Sums of squares for a spin-½ chain with XX, XZ, ZX and ZZ terms

Each site n ∈ ℤ has a spin ½, with Pauli matrices Xₙ, Yₙ, Zₙ, and

H = Σₙ [XₙXₙ₊₁ − 0.75 XₙZₙ₊₁ − 0.25 ZₙXₙ₊₁ + 0.5 ZₙZₙ₊₁].

Bound the ground-state energy per site, e, by writing H as a constant plus squares.

Bounds are rounded outwards (lower ones down, upper ones up), but values after ≈ are rounded to the nearest. Gaps come from the printed numbers.

Term by term, e ≥ −2.5. Anticommuting terms do better, with a term shared among its translates where that helps: (−0.375X₁Z₂ + 0.5Z₁Z₂ + X₂X₃ − 0.375X₂Z₃)² = 1.53125 and (−0.125Z₁X₂ − 0.125Z₂X₃)² = 0.03125, so e ≥ −√1.53125 − √0.03125 ≥ −1.415.

A square A†A has a nonnegative mean, and a Pauli string's lies in [−1, 1]. Write ≃ for equality once summed over translates.
A = 8 − 8iY₂ − 9X₁Z₂ + 6Z₁Z₂ + 3X₂X₃ has A†A = 254 + 144X₁X₂ − 144X₁Z₂ − 96Z₁X₂ + 96Z₁Z₂ + 48X₂X₃ + 48Z₂X₃ ≃ 254 + 192X₁X₂ − 144X₁Z₂ − 48Z₁X₂ + 96Z₁Z₂.
The summand of H is then ≃ (1/192) A†A − 127/96, so e ≥ −127/96 ≈ −1.3229.

Matrix-product states of bond dimension χ give e ≤ −1.315983 (χ = 2) and −1.315992 (χ = 4 to 32). The best product state found has −1.309017, which puts the correlation energy at about 0.006975. Gaps to −1.315992 below are fractions of that.

A semidefinite program finds the best squares built from all strings, of limited length, in a window of sites, with leftover terms of H bounded by their size:

most factors | most sites spanned | window | strings | e ≥ | gap | time
1 | 1 | 4 | 13 | −1.582 | 38× | 0.02 s
1 | 1 | 12 | 37 | −1.582 | 38× | 0.03 s
2 | 2 | 4 | 40 | −1.3229 | 99% | 0.03 s
2 | 2 | 10 | 112 | −1.3189 | 42% | 0.2 s
2 | 3 | 6 | 100 | −1.3186 | 37% | 0.1 s
3 | 3 | 4 | 112 | −1.3229 | 99% | 0.09 s
3 | 3 | 6 | 208 | −1.31650 | 7.3% | 0.7 s
2 | 3 | 10 | 184 | −1.3181 | 30% | 0.8 s
3 | 3 | 8 | 304 | −1.316045 | 0.76% | 4 s
3 | 4 | 6 | 397 | −1.31650 | 7.3% | 3 s

So −1.316045 ≤ e ≤ −1.315992. The lower bound comes from the row (3, 3, 8), by a separate certificate that is not printed.

uncertified mean | best row's optimum | trial state
XₙXₙ₊₁ | −0.740 | −0.740
XₙZₙ₊₁ | 0.412 | 0.412
ZₙXₙ₊₁ | 0.411 | 0.412
ZₙZₙ₊₁ | −0.329 | −0.328